BeB⁸⁺ at a bond length of 0.15: a two-sided bound from Temple's inequality, and the terms that raise the lower bound

An electron moves around two fixed nuclei on the z axis: A, of charge 5, at z = −0.075, and B, of charge 4, at z = 0.075. The boron nucleus is A, not B. The electron's distances are a from A and b from B. E is the ground-state energy. In atomic units, without the constant Coulomb energy between A and B,
  H = −∇²/2 + V, with V = −5/a − 4/b.
The task is to bound E from both sides, without a basis set. Proved bounds are rounded outwards at each step, starting from unrounded values. The window and the final percentages come from the printed energies, and a number after “at most” is rounded up.

Use the prolate spheroidal coordinates λ = 20(a + b)/3 and μ = 20(a − b)/3, and let p = λ² − μ², so that λ ≥ 1, −1 ≤ μ ≤ 1 and V = 40μ/(3p) − 120λ/p. The lowest state is unique and has no nodes, so it is a function of λ and μ. With Δ = ∇²,
  |∇λ|² = 1600(λ² − 1)/(9p), |∇μ|² = 1600(1 − μ²)/(9p), ∇λ·∇μ = 0, Δλ = 3200λ/(9p), Δμ = −3200μ/(9p).

Let E₁ be the next level among states of this form, or the start of their continuum if there is none. On these states (H − E)(H − E₁) ≥ 0, as no level lies between. For a trial state with mean ⟨H⟩ < E₁ and variance σ² = ⟨H²⟩ − ⟨H⟩², that gives
  ⟨H⟩ − σ²/(E₁ − ⟨H⟩) ≤ E ≤ ⟨H⟩ (Temple's inequality).
E₁ may be replaced by a proved lower bound that is still above ⟨H⟩, but not by a variational estimate, which is too high. So first bound E₁ from below.

Give the nuclei shares κ₁ and κ₂ of the kinetic energy, with κ₁ + κ₂ = 1. The two parts are hydrogen-like, with levels −25/(2κ₁n²) and −8/(κ₂n²) for n ≥ 1. At the best split, these add up to −(5/n₁ + 4/n₂)²/2. By Weyl's inequality, n₁ = n₂ = 1 bounds the lowest level, and n₁ = 2, n₂ = 1 the second. This proves E₁ ≥ −21.125.

That argument ignores how much the two nuclei's lowest orbitals overlap. The Birman–Schwinger principle uses it. Let T = (k² − ∇²)/2. The eigenvalues of T⁻¹(1/a) are 1/(kn) for n ≥ 1, and the largest belongs to the Sturmian exp(−ka). So in the inner product ⟨f|T|g⟩,
  kT⁻¹(5/a + 4/b) ≤ 9/2 + (5Π₁ + 4Π₂)/2,
where Π₁ and Π₂ project on the two nuclei's Sturmians. Their overlap is O = (1 + w) exp(−w), with w = 0.15k, so the second largest eigenvalue of 5Π₁ + 4Π₂ is Λ = 4.5 − √(0.25 + 20O²). At most one level lies below −k²/2 if 9/2 + Λ/2 ≤ k. Iterate, working from unrounded values and rounding k up:
  k | O | Λ | 9/2 + Λ/2
  6.5 | 0.7450 | 1.1311 | 5.0656
  5.07 | 0.8229 | 0.7860 | 4.8930
  4.9 | 0.8319 | 0.7460 | 4.8730
  4.88 | 0.8330 | 0.7413 | 4.8707
The condition holds at k = 4.88, which proves E₁ ≥ −12.0.

The better of these is E₁ ≥ −12. Now take ψ = P exp(−S). For any function g,
  H(g exp(−S)) = (Wg + ∇S·∇g − Δg/2) exp(−S), with W = V + ΔS/2 − |∇S|²/2.
The variance is the mean square of Hψ/ψ − ⟨H⟩, the deviation of the local energy. Each round shows how much of it lies in a few regions, but chooses its term by scanning a fixed list of 15 terms for P and 3 for S, with S limited to three terms in all. A constant in a denominator is tried at two values, and the better is used. Terms are ranked by the lower bound that they give. The best term, one of the next four, the one with the lowest ⟨H⟩ and a few drawn at random are shortlisted and optimized more thoroughly, and the best of them is kept. A large variational calculation, which is no part of the proof, is done first to set the regions and the constants, to measure gains and to judge when to stop.
The tables below are only computed. Those of the shortlists use unrounded values, and leave out near-ties with the best. For each state that is kept, P is optimized again after S is rounded, and ⟨H⟩ and σ² are enclosed by quadrature with rigorous error bounds.

Start with S = 0.59λ + 0.09μ and P = 1. The local energy is
  W = −6962(λ² − 1)/(225p) − 0.72(1 − μ²)/p − 136λ/(9p) − 8μ/(3p),
so its mean and variance follow from those of its terms, which are shown rounded:
  term | mean | covariances with the terms so far
  (λ² − 1)/p | 0.824778 | 0.03817
  (1 − μ²)/p | 0.175222 | −0.03817, 0.03817
  λ/p | 0.486619 | −0.04306, 0.04306, 0.1067
  μ/p | −0.015770 | 0.00138, −0.00138, −0.01073, 0.07982
Then ⟨H⟩ ≈ −32.9579 and σ² ≤ 19.9. Temple's correction is at most 19.9/20.9 ≤ 0.953, which proves −33.911 ≤ E ≤ −32.957.

Round 1. Of five regions, which may overlap, those with the most variance are:
  region | probability | share of σ² | mean deviation there
  a < 0.08 | 9% | 37% | 0.9
  b < 0.08 | 7% | 42% | −1
  μ > 0.8 | 7% | 32% | −5.4
With S = αλ + βμ, some shortlisted terms for P have these values of ∇S·∇g − Δg/2:
  g = μ/λ: (1600μ/λ³ + 1600αμ/λ² + 1600β/λ + 1600μ/λ − 1600αμ − 1600βμ²/λ)/(9p)
  g = λμ²: (1600λ(2μ² − 1) + 3200βλ(μ − μ³) + 1600αμ²(λ² − 1))/(9p)
  g = μ²: (1600(3μ² − 1) + 3200β(μ − μ³))/(9p)
With all the parameters optimized again for each shortlisted term:
  term | its coefficient | ⟨H⟩ | σ² | lower bound
  μ/λ in P | no gain (meaning under about 1% of what is left to gain)
  λμ² in P | 0.050 | −32.96843 | 4.85 | −33.200
  μ² in P | 0.062 | −32.99325 | 1.07 | −33.0441
Keep μ² in P. Rounded, S = 0.564λ + 0.077μ and P = 1 + 0.062μ².
Then ⟨H⟩ ≈ −32.99210 and σ² ≤ 1.10. Temple's correction is at most 1.10/20.9 ≤ 0.0527, which proves −33.0449 ≤ E ≤ −32.9921.

Round 2. Of five regions, which may overlap, those with the most variance are:
  region | probability | share of σ² | mean deviation there
  a < 0.08 | 8% | 12% | −0.7
  λ > 5.16 | 8% | 32% | 2.0
  μ < −0.8 | 11% | 15% | −0.1
With S = αλ + βμ, some shortlisted terms for P have these values of ∇S·∇g − Δg/2:
  g = μ²/λ: (1600(4μ² − 1)/λ − 1600μ²(λ² − 1)/λ³ + 3200β(μ − μ³)/λ − 1600αμ²(λ² − 1)/λ²)/(9p)
  g = 1/(2 + λ): (1600α(1 − λ²)/(2 + λ)² + 1600λ/(2 + λ)² + 1600(1 − λ²)/(2 + λ)³)/(9p)
  g = λ²: (1600(1 − 3λ²) + 3200α(λ³ − λ))/(9p)
  g = λ²μ²: (1600(μ² − λ²) + 3200α(λ³μ² − λμ²) + 3200β(λ²μ − λ²μ³))/(9p)
With all the parameters optimized again for each shortlisted term:
  term | its coefficient | ⟨H⟩ | σ² | lower bound
  μ/λ in P | no gain
  μ²/λ in P | −0.014 | −32.999877 | 0.811 | −33.0385
  1/(2 + λ) in P | −0.35 | −33.018306 | 0.0268 | −33.01958
  λ² in P | −0.0049 | −33.008976 | 0.384 | −33.02727
  λ²μ² in P | −0.0011 | −32.996106 | 0.988 | −33.0432
Keep 1/(2 + λ) in P. Rounded, S = 0.596λ + 0.0774μ and P = 1 + 0.056μ² − 0.35/(2 + λ).
Then ⟨H⟩ ≈ −33.018287 and σ² ≤ 0.0278. Temple's correction is at most 0.0278/21.0 ≤ 0.00133, which proves −33.01962 ≤ E ≤ −33.01828.

Round 3. Of five regions, which may overlap, those with the most variance are:
  region | probability | share of σ² | mean deviation there
  a < 0.08 | 8% | 27% | −0.20
  b < 0.08 | 7% | 34% | 0.08
  μ > 0.8 | 8% | 23% | −0.14
With S = αλ + βμ, some shortlisted terms for P have these values of ∇S·∇g − Δg/2:
  g = μ³: (4800(2μ³ − μ) + 4800β(μ² − μ⁴))/(9p)
  g = λ: (1600α(λ² − 1) − 1600λ)/(9p)
  g = μ: (1600β(1 − μ²) + 1600μ)/(9p)
  g = μ⁴: (3200(5μ⁴ − 3μ²) + 6400β(μ³ − μ⁵))/(9p)
With all the parameters optimized again for each shortlisted term:
  term | its coefficient | ⟨H⟩ | σ² | lower bound
  λ² in P | −0.00081 | −33.018463 | 0.0210 | −33.01946
  μ³ in P | 0.0015 | −33.018345 | 0.0141 | −33.01902
  λ in P | −0.027 | −33.018492 | 0.0189 | −33.01939
  μ in P | −0.023 | −33.018307 | 0.0158 | −33.01906
  μ⁴ in P | 0.00075 | −33.018301 | 0.0244 | −33.01946
Keep μ³ in P, although λ in P gives a lower ⟨H⟩. Rounded, S = 0.596λ + 0.08μ and P = 1 + 0.056μ² − 0.346/(2 + λ) + 0.0016μ³.
Then ⟨H⟩ ≈ −33.0183545 and σ² ≤ 0.0141. Temple's correction is at most 0.0141/21.0 ≤ 6.72×10⁻⁴, which proves −33.019027 ≤ E ≤ −33.018354.

Round 4. Of five regions, which may overlap, those with the most variance are:
  region | probability | share of σ² | mean deviation there
  a < 0.08 | 8% | 22% | −0.02
  λ > 5.16 | 7% | 27% | 0.21
  μ < −0.8 | 11% | 22% | −0.10
With S = αλ + βμ, some shortlisted terms for P have these values of ∇S·∇g − Δg/2:
  g = μ⁵: (8000(3μ⁵ − 2μ³) + 8000β(μ⁴ − μ⁶))/(9p)
With all the parameters optimized again for each shortlisted term:
  term | its coefficient | ⟨H⟩ | σ² | lower bound
  λ in P | −0.027 | −33.0185323 | 0.00608 | −33.018822
  μ² in S | −0.032 | −33.0183902 | 0.00678 | −33.018713
  λμ² in P | 0.0014 | −33.0183832 | 0.0105 | −33.018884
  μ⁵ in P | no gain
  μ³ in S | no gain
  μ²/λ in P | −0.0016 | −33.0183440 | 0.0125 | −33.018938
  μ⁴ in P | 0.00087 | −33.0183456 | 0.0108 | −33.018857
Keep μ² in S, although λ in P gives a lower ⟨H⟩. Rounded, S = 0.596λ + 0.08μ − 0.03μ² and P = 1 + 0.028μ² − 0.343/(2 + λ) + 0.0016μ³.
Then ⟨H⟩ ≈ −33.0183788 and σ² ≤ 0.00710. Temple's correction is at most 0.00710/21.0 ≤ 3.39×10⁻⁴, which proves −33.018718 ≤ E ≤ −33.018378.
In one more round, the computed lower bound comes within the search's tolerance of the large calculation's E, and the search stops without proving it.

The window is 3.4×10⁻⁴ wide, at most 1.1×10⁻⁵ of the binding energy below the continuum at 0. The large variational calculation gives E ≈ −33.018562 and E₁ ≤ −10.5 (computed). So 46% of the window lies below E, and a better bound on E₁ could cut Temple's correction by at most 7%.